Moment hierarchy for the mixed-spin (1, 1/2) Heisenberg model on a bond-depleted simple cubic lattice, J = (0.8, 0.8, 1)

Spins 1 (A sites) and 1/2 (B sites) sit on an infinite simple cubic lattice with 4/9 of its bonds removed. Its 3D cell has three sites (A1, A2, B), and A1(1,0,0) is A1 shifted by (1,0,0) cells. Each cell's five bonds form three symmetry classes:
class 1, J₁ = 0.8: A1–A1(1,0,0), A2–A2(0,1,0) (making chains)
class 2, J₂ = 0.8: A1–B(0,0,1), A2–B (making three-site paths)
class 3, J₃ = 1: A1–A2 (making dimers)
H = Σ J Sᵢ·Sⱼ counts each bond once, with ħ = 1. Bound the ground-state energy per site, e.

Bounds and proved ranges are rounded outwards (lower ends down, upper ends up), and a tiny safety margin can shift even round values. Gaps and percentages come from the printed numbers.

Let c₁, c₂, c₃ be the means of ⟨S·S⟩ over each class. Then e = (8/15)c₁ + (8/15)c₂ + (1/3)c₃. Squares give a first bound. Their four-spin terms cancel by S×S = iS, and an unbonded pair is given its extreme S·S.
Let S be A1's spin, and L₁ the sum over A1(1,0,0), A1(−1,0,0), L₂ the spin of B(0,0,1) and L₃ the spin of A2. For U = −3.43 S − 0.65 L₁ − L₂ − 0.84 L₃ + iS×(0.65 L₁ + L₂ + 0.84 L₃) and V = 3.43 + S·(0.65 L₁ + L₂ + 0.84 L₃),
  0 ≤ U†·U + V² = 35.2947 + 12.1095 S·L₁ + 17.58 S·L₂ + 15.1704 S·L₃ + 1.2675 L₁² + 3.9 L₁·L₂ + 3.276 L₁·L₃ + 3L₂² + 5.04 L₂·L₃ + 2.1168 L₃².
On average S·L₁ = 2c₁, S·L₂ = c₂, S·L₃ = c₃, L₁² ≤ 6, L₁·L₂ ≤ 1, L₁·L₃ ≤ 2, L₂² = 0.75, L₂·L₃ ≤ 0.5 and L₃² = 2, so 24.219 c₁ + 17.58 c₂ + 15.1704 c₃ ≥ −62.3553.
Let S be B's spin, and L₂ the sum over A1(0,0,−1), A2. For U = −3S − 0.5 L₂ + iS×L₂ and V = 1.5 + S·L₂,
  0 ≤ U†·U + V² = 9 + 10S·L₂ + L₂².
On average S·L₂ = 2c₂ and L₂² ≤ 6, so 20c₂ ≥ −15.
Multiplying by 0.02197 and 0.007353 and adding gives e ≥ −1.48025 + R, with the remainder R = 0.00125 c₁ + 0.00005 c₂ + 0.00004 c₃ (rounded away from zero). Since c₁ ≥ −2, c₂ ≥ −1 and c₃ ≥ −2, R ≥ −0.00263. So e ≥ −1.4829.

Any state bounds e from above. These repeat a unit along the given cell vectors, perhaps with commuting or disjoint gates on top, so that interval arithmetic can evaluate them on the infinite lattice.
optimized unit | repeated by | e ≤
six unentangled spins | (1,1,0) (1,0,−1) (1,−1,0) | −1.1333
six spins with 10 commuting gates exp(−iθSᶻSᶻ), one a bond, in local axes | (1,1,0) (1,0,−1) (1,−1,0) | −1.3196
two 11-site and two 1-site clusters | (2,2,0) (2,−2,0) (1,0,1) | −1.2651
one 11-site and one 1-site cluster joined by four 3-site gates | (2,0,0) (1,0,−1) (0,2,0) | −1.3376

The matrix ⟨P†Q⟩ over any list of operators is positive semidefinite in every state. A ground state averaged over symmetries keeps its energy, so entries can be equated under translations and 8 point operations, and many vanish or coincide by spin symmetries and time reversal. Optimizing over the remaining entries, or moments, is a semidefinite program, whose dual certificate is verified in interval arithmetic. Lists are centred on A1 and B, with 1 included, and reach is the sum of an operator's sites' distances from the centre, in bonds. For example, with A1, A1(1,0,0), B(0,0,1) as sites 0 to 2, the matrix's real part, summed over components, includes
P \ Q | S₀ | S₁ | S₂ | iS₀×S₁ | iS₀×S₂
S₀ | 2 | c₁ | c₂ | −c₁ | −c₂
S₁ | c₁ | 2 | ⟨S₁·S₂⟩ | c₁ | 0
S₂ | c₂ | ⟨S₁·S₂⟩ | 3/4 | 0 | c₂
iS₀×S₁ | −c₁ | c₁ | 0 | 4 − c₁ − ⟨(S₀·S₁)²⟩ | 2⟨S₁·S₂⟩ − Re⟨(S₀·S₁)(S₀·S₂)⟩
iS₀×S₂ | −c₂ | 0 | c₂ | 2⟨S₁·S₂⟩ − Re⟨(S₀·S₁)(S₀·S₂)⟩ | 1 − (1/2)c₂

rung | operators added (how many at each centre) | moments | e ≥ | relative gap to −1.3376 | uncertified c₁, c₂, c₃ | seconds
1 | Sᵢ to reach 1 (5+3) | 8 | −2.3866 | 78% | −2.00, −1.22, −2.00 | <0.1
2 | Sᵢ to reach 3 (39+27) | 102 | −2.3866 | 78% | −2.00, −1.22, −2.00 | <0.1
3 | Sᵢ·Sⱼ on bonds to reach 3 (14+8) | 139 | −2.1830 | 63% | −2.00, −0.84, −2.00 | <0.1
4 | Sᵢ×Sⱼ on bonds to reach 5 (38+26) | 411 | −1.4164 | 5.9% | −1.18, −0.67, −1.29 | 0.2
5 | rank-2 SᵢSⱼ on bonds to reach 3 (14+8) | 411 | −1.4164 | 5.9% | −1.18, −0.67, −1.29 | 0.2
6 | products of spins two steps apart to reach 2 (48+21) | 859 | −1.3891 | 3.9% | −1.15, −0.66, −1.27 | 0.6
7 | three-spin products to reach 3 (64+28) | 1380 | −1.3806 | 3.2% | −1.14, −0.66, −1.26 | 2
8 | Sᵢ to reach 5 (175+135); Sᵢ·Sⱼ on bonds to reach 7 (98+68); Sᵢ×Sⱼ on bonds to reach 7 (98+68); rank-2 SᵢSⱼ on bonds to reach 7 (98+68) | 4329 | −1.3707 | 2.5% | −1.14, −0.65, −1.26 | 42
Rank 2 is the symmetric traceless part of the tensor product, and pairs two steps apart get all three products. Three-spin products live on connected triples, as Sᵢ(Sⱼ·Sₖ) and Sᵢ·(Sⱼ×Sₖ). The levels of a two-arm star require 2c₁ ≥ −3, but rungs 1, 2 and 3 have −4.00, −4.00 and −4.00. Rung 4 has −2.36.

Starting from rung 7's −1.3806, each group of operators is either dropped or extended by one shell, and the extensions' gains were used to choose rung 8:
operators | e ≥ if dropped | next reach (how many) | moments | e ≥ if extended
Sᵢ | −1.4142 | 4 (89+65) | 1980 | −1.3758
Sᵢ·Sⱼ on bonds | −1.3830 | 5 (38+26) | 1590 | −1.3806
Sᵢ×Sⱼ on bonds | −1.4158 | 7 (98+68) | 2206 | −1.3748
rank-2 SᵢSⱼ on bonds | −1.3806 | 5 (38+26) | 1590 | −1.3806
products of spins two steps apart | −1.3877 | 4 (147+93) | 2609 | −1.3777
three-spin products | −1.3891 | 5 (100+52) | 2204 | −1.3796
Dropping Sᵢ×Sⱼ on bonds costs most, 0.0352 or 82% of that rung's gap. Of the extensions that were run, that of Sᵢ×Sⱼ on bonds gains most, 0.0058 or 13% of that rung's gap. Adding Sᵢ·Sⱼ on bonds gained 0.2036 at first, but only 0.0024 of that is lost by dropping them now.

Rung 8 raises the −1.4829 worked out above to −1.3707, with a separate certificate that isn't printed. So −1.3707 ≤ e ≤ −1.3376, which is 0.2043 to 0.2374 below the unentangled state's −1.1333. Quantum Monte Carlo on 1200 sites at temperature 1/20 gives an uncertified −1.3495 ± 0.0002, 64% of the way from the lower bound to the upper. Minimizing and maximizing a mean under rung 7 and e ≤ −1.3376 bounds it too.
symmetry-averaged mean | rung 8, uncertified | best trial state | proved range
c₁ | −1.136 | −1.125 | −1.302 to −0.894
c₂ | −0.648 | −0.609 | −0.739 to −0.490
c₃ | −1.258 | −1.239 | −1.540 to −0.908
S·S on A1–A2(1,0,0) (2 steps) | 0.833 | not run | 0.583 to 0.966
S·S on A1–B(1,0,1) (2 steps) | 0.430 | not run | 0.274 to 0.491
S·S on A1–A1(0,1,0) (3 steps) | −0.793 | not run | −1.117 to −0.280
S·S on A1–A2(1,1,0) (3 steps) | −0.783 | not run | not run
S·S on A1–A1(1,1,0) (4 steps) | 0.770 | not run | not run

At other values of J₁, rung 7 and a state with commuting gates, its repeating unit and angles chosen afresh for each row, give these bounds, beside the rung's uncertified means:
J₁ | e ≥ | e ≤ | relative gap | c₁ | c₂ | c₃ | S·S on A1–A2(1,0,0)
0.2 | −0.9908 | −0.9201 | 7.7% | −0.67 | −0.69 | −1.60 | 0.59
0.4 | −1.0997 | −1.0408 | 5.7% | −0.93 | −0.68 | −1.46 | 0.76
0.6 | −1.2333 | −1.1755 | 4.9% | −1.06 | −0.67 | −1.35 | 0.82
1 | −1.5365 | −1.4701 | 4.5% | −1.19 | −0.64 | −1.19 | 0.84
1.2 | −1.6983 | −1.6249 | 4.5% | −1.23 | −0.63 | −1.13 | 0.84
1.6 | −2.0336 | −1.9431 | 4.7% | −1.28 | −0.60 | −1.04 | 0.81